Slowest relaxation of a stirred mixture of 3 species

N particles react by
2A ⇌ B + C, k = 1 forward, 2 back
A + B ⇌ 2B, k = 2 forward, 2 back
A + C ⇌ 2B, k = 2 forward, 1 back
A + C ⇌ B + C, k = 1 forward, 1 back
B + C ⇌ 2C, k = 1 forward, 2 back
at rates k·nn′/N, or k·n(n − 1)/N for like reactants. Bound the master equation's least nonzero decay rate Δ, over all compositions, as N → ∞.

All bounds are rounded outwards (lower ones down, upper ones up). The percentage width comes from the printed bounds.

Write dp/dt = −Hp/N. Detailed balance holds at A:B:C = 2:2:1, so H is similar to a sum of positive terms hᵢⱼ, one for each pair of particles. Two particles: H = [[2,0,0,0,−2,0], [0,2,0,−4,0,0], [0,0,3,−2,−1,0], [0,−2,−2,6,0,0], [−2,0,−1,0,4,−4], [0,0,0,0,−1,4]] on AA,AB,AC,BB,BC,CC. So a pair term has norm at most 8.145.

Upper bounds. The fractions obey a′ = −2a² − 2ab − 3ac + 3b² + 5bc, b′ = a² + 2ab + 5ac − 4b² − 4bc + 2c², c′ = a² − 2ac + b² − bc − 2c². Near an equilibrium, linear observables are eigenfunctions up to an error of order 1/√N, so each nonzero eigenvalue x of the linearized dynamics is at least Δ. Its matrix is minus the Jacobian. For example, by composition A:B:C,
2:2:1 has [[15,−13,−4], [−13,16,−6], [−2,−3,10]]/5, x(5x² − 41x + 71) = 0, so Δ ≤ (41 − 3√29)/10 ≤ 2.48446.

Lower bounds. H² sums products of pair terms that coincide (≥ 0), share one particle (T) or are disjoint (R ≥ 0). If T + tR ≥ κH for n particles and some fixed t, averaging over the n-subsets of N particles gives T + tR(n − 3)/(N − 3) ≥ κH(N − 2)/(n − 2). For large N the left side is at most H², so Δ ≥ κ/(n − 2). For n = 3, κ is the least generalized eigenvalue away from the zero mode. On the class of connected states on which H acts:
AAA,AAB,AAC,ABB,ABC,ACC,BBB,BBC,BCC,CCC: H = [[6,0,0,0,−2,0,0,0,0,0], [0,6,0,−4,0,0,0,−4,0,0], [0,0,8,−2,−1,0,0,0,−4,0], [0,−4,−4,10,0,0,−12,0,0,0], [−6,0,−2,0,9,−4,−6,−6,0,0], [0,0,0,0,−1,10,0,−2,−2,0], [0,0,0,−4,−2,0,18,0,0,0], [0,−2,0,0,−3,−4,0,14,−4,0], [0,0,−2,0,0,−2,0,−2,12,−12], [0,0,0,0,0,0,0,0,−2,12]], T = [[24,0,0,0,−18,0,12,12,0,0], [0,28,0,−32,10,16,48,−56,8,0], [0,0,46,−18,−10,4,30,14,−56,24], [0,−32,−36,100,18,0,−240,16,16,0], [−54,10,−20,18,78,−36,−108,−84,36,0], [0,4,2,0,−9,68,6,−20,−22,12], [12,16,20,−80,−36,8,240,8,0,0], [18,−28,14,8,−42,−40,12,140,−68,48], [0,2,−28,4,9,−22,0,−34,118,−192], [0,0,2,0,0,2,0,4,−32,108]], κ = 0.4276
So Δ ≥ 0.427.

Lower bounds on Δ as n grows. Knabe's version uses only the n-particle gap ε and the pair term's norm, and the other columns are κ/(n − 2):
n | largest matrix | gap ε of H ≥ | Knabe (ε − 8.145)/(n − 2) | t = 0 | t = 1 | t = 100 | seconds
3 | 10 | 3.307 | none | 0.427 | 0.427 | 0.427 | 0.02
4 | 15 | 6.886 | none | 1.26 | 1.69 | 2.465 | 0.02
5 | 21 | 9.595 | 29/60 | 1.58 | 2.05 | 2.4772 | 0.02
7 | 36 | 14.63 | 1.297 | 1.91 | 2.26 | 2.4809 | 0.02
10 | 66 | 22.12 | 1.74 | 2.12 | 2.36 | 2.4824 | 0.04
15 | 136 | 34.55 | 2.03 | 2.27 | 2.412 | 2.4833 | 0.09
25 | 351 | 59.41 | 2.22 | 2.37 | 2.445 | 2.48380 | 0.6

So 2.48380 ≤ Δ ≤ 2.48446, a width of 0.027% of the upper bound. A worst state (uncertified) at n = 25, t = 100 has mean composition 39:39:22%, against 40:40:20% for the best equilibrium above.